Building a superpotential for the Tietz potential, one function at a time

In the continuum in three dimensions, H = −½∇² + V(r) in atomic units, with V(r) = −20/(r(1 + 2r)²). Bound the lowest level E with ℓ = 0 and with ℓ = 1 by factorizing H. Errors are relative to the binding energy.

Bounds are rounded outwards (lower ones down, upper ones up). Errors come from the printed numbers, unless stated otherwise; those marked "under" are worst cases, rounded up.

For ℓ = 0 and any φ(r), let A = d/dr − 1/r + φ. On reduced radial functions H = ½A†A + L, where L = V + ½(φ′ + 2φ/r − φ²), so E ≥ inf L (Barta), as A†A ≥ 0. If the solution of Au = 0 has a finite norm and energy, it gives the upper bound ⟨L⟩. Maximizing inf L is a convex problem. Of 27 candidate terms, each step adds the one that does best and can be rounded and proved in interval arithmetic, with near ties going to the shorter formula. A few of the others, picked by rank, are compared with it, using unrounded and uncertified optima. The tables give each step's bounds, L at a few radii, and the time to round and prove the lower bound. Errors are measured from the middle of the node count's interval.

1. Alone, 1/(0.2 + r) leaves an error of 27%. Using e^(−5r) instead would make it 1.3 times as large, and using a constant instead would make it 1.8 times as large. With φ = 5/(0.2 + r), L = 5/(r(0.2 + r)) − 15/(0.2 + r)² − 20/(r(1 + 2r)²) ≥ −171, tightest at r ≈ 0.048. Here u = r (0.2 + r)⁻⁵.
2. Adding r/(0.04 + r²) removes 94% of the error. That gain would be 99% as large with a constant, 97% with r e^(−25r²) and under 1% with 1/r. With φ = 4.1/(0.2 + r) + 2.7r/(0.04 + r²), L = 4.1/(r(0.2 + r)) + 4.05/(0.04 + r²) − 10.455/(0.2 + r)² − 20/(r(1 + 2r)²) − 11.07r/((0.2 + r)(0.04 + r²)) − 6.345r²/(0.04 + r²)² ≥ −136.7, tightest at r ≈ 0.029 and 0.11. Here u = r (0.04 + r²)^(−1.35) (0.2 + r)^(−4.1).
3. Adding a constant removes 86% of the error. That gain would be 57% as large with r e^(−25r²), 25% with 1/(0.02 + r) and under 1% with 1/r. With φ = 0.8/(0.2 + r) + 0.23r/(0.04 + r²) + 16.11, L = 16.11/r − 129.76605 + 0.8/(r(0.2 + r)) − 12.888/(0.2 + r) + 0.345/(0.04 + r²) − 3.7053r/(0.04 + r²) − 0.72/(0.2 + r)² − 20/(r(1 + 2r)²) − 0.184r/((0.2 + r)(0.04 + r²)) − 0.25645r²/(0.04 + r²)² ≥ −134.84, tightest at r ≈ 0.034 and 0.15.
4. Adding e^(−10r) removes 98% of the error. That gain would be 99.7% as large with r e^(−5r). With φ = 1.176/(0.2 + r) − 0.11r/(0.04 + r²) + 16.3328 − 2.2078e^(−10r), φ′ = −29.4/(1 + 5r)² + 2.75(1 + 5r)(5r − 1)/(1 + 25r²)² + 22.078e^(−10r) and L ≥ −134.5333, tightest at r ≈ 0.022, 0.082 and 0.20.
5. Adding e^(−50r) removes 76% of the error. That gain would be 98% as large with 1/(0.05 + r). With φ = 1.138/(0.2 + r) − 0.083r/(0.04 + r²) + 16.3301 − 2.00375e^(−10r) − 0.0163498e^(−50r), φ′ = −28.45/(1 + 5r)² + 2.075(1 + 5r)(5r − 1)/(1 + 25r²)² + 20.0375e^(−10r) + 0.81749e^(−50r) and L ≥ −134.5278, tightest at r ≈ 0.023 and 0.068.

A validated node count gives −134.526017 < E < −134.526016.
step | lower | error | upper | error | L(0.009) | L(0.034) | L(0.069) | L(0.12) | L(0.2) | time
1 | −171 | 27% | −128.2 | 4.7% | 170 | −161 | −162 | −125 | −82 | 20 ms
2 | −136.7 | 1.6% | −134.36 | 0.12% | −115.2 | −136.3 | −135.4 | −136.5 | −123.3 | 50 ms
3 | −134.84 | 0.23% | −134.52577 | 0.00018% | −129.38 | −134.83 | −134.53 | −134.73 | −134.66 | 80 ms
4 | −134.5333 | 0.0054% | −134.5260162 | under 6×10⁻⁷% | −134.403 | −134.5271 | −134.5315 | −134.5273 | −134.5328 | 0.2 s
5 | −134.5278 | 0.0013% | −134.5260157 | under 1×10⁻⁶% | −134.5229 | −134.5273 | −134.5277 | −134.5262 | −134.5167 | 0.3 s

Refitting without one term multiplies the final unrounded error by 180 (1/(0.2 + r)), 17 (r/(0.04 + r²)), 970 (a constant), 61 (e^(−10r)) and 4.5 (e^(−50r)). At step 4 the dual optimum (uncertified), the lowest-energy distribution that these terms can't rule out, puts probabilities 0.241, 0.665 and 0.094 at r ≈ 0.0225, 0.0810 and 0.200. Its ⟨r⟩ ≈ 0.0781 and ⟨V⟩ ≈ −323 compare with the true 0.0780 and −323.

For ℓ = 1, L = V + ½(φ′ + 4φ/r − φ²).

1. Alone, 1/(1 + r) leaves an error of 16%. Using e^(−r) instead would make it about the same, and using 1/√r instead would make it 5.6 times as large. With φ = 10/(1 + r), L = 20/(r(1 + r)) − 55/(1 + r)² − 20/(r(1 + 2r)²) ≥ −7.82, tightest at r ≈ 0.45. Here u = r² (1 + r)⁻¹⁰.
2. Adding r e^(−5r) removes 84% of the error. That gain would be 97% as large with r/(0.04 + r²). With φ = 10.1/(1 + r) − 6.48r e^(−5r), L = 20.2/(r(1 + r)) − 56.055/(1 + r)² − 20/(r(1 + 2r)²) − 16.2e^(−5r) + 16.2r e^(−5r) + 65.448r e^(−5r)/(1 + r) − 20.9952r²e^(−10r) ≥ −6.9, tightest at r ≈ 0.096 and 0.53. Here u = r² (1 + r)^(−10.1) exp(−0.2592e^(−5r) − 1.296r e^(−5r)).
3. Adding r e^(−25r²) removes 69% of the error. That gain would be 83% as large with r e^(−10r). With φ = 10.05/(1 + r) − 6.67r e^(−5r) + 0.73r e^(−25r²), φ′ = −10.05/(1 + r)² + 6.67(5r − 1)e^(−5r) + 0.73(1 − 50r²)e^(−25r²) and L ≥ −6.777, tightest at r ≈ 0.23 and 0.51.

A validated node count gives −6.72223 < E < −6.72222.
step | lower | error | upper | error | L(0.07) | L(0.19) | L(0.33) | L(0.55) | L(1) | time
1 | −7.82 | 16% | −6.669 | 0.79% | −0.86 | −5.66 | −7.52 | −7.68 | −5.97 | 10 ms
2 | −6.9 | 2.6% | −6.7183 | 0.058% | −6.77 | −6.66 | −6.71 | −6.89 | −5.92 | 50 ms
3 | −6.777 | 0.81% | −6.7171 | 0.076% | −6.756 | −6.766 | −6.752 | −6.770 | −5.829 | 0.1 s

At step 3 the dual optimum (uncertified), the lowest-energy distribution that these terms can't rule out, puts probabilities 0.053, 0.440 and 0.507 at r ≈ 0.0858, 0.225 and 0.513. Its ⟨r⟩ ≈ 0.364 and ⟨V⟩ ≈ −32.4 compare with the true 0.369 and −32.7.

These factorizations alone put the excitation energy between 127.749 and 127.810.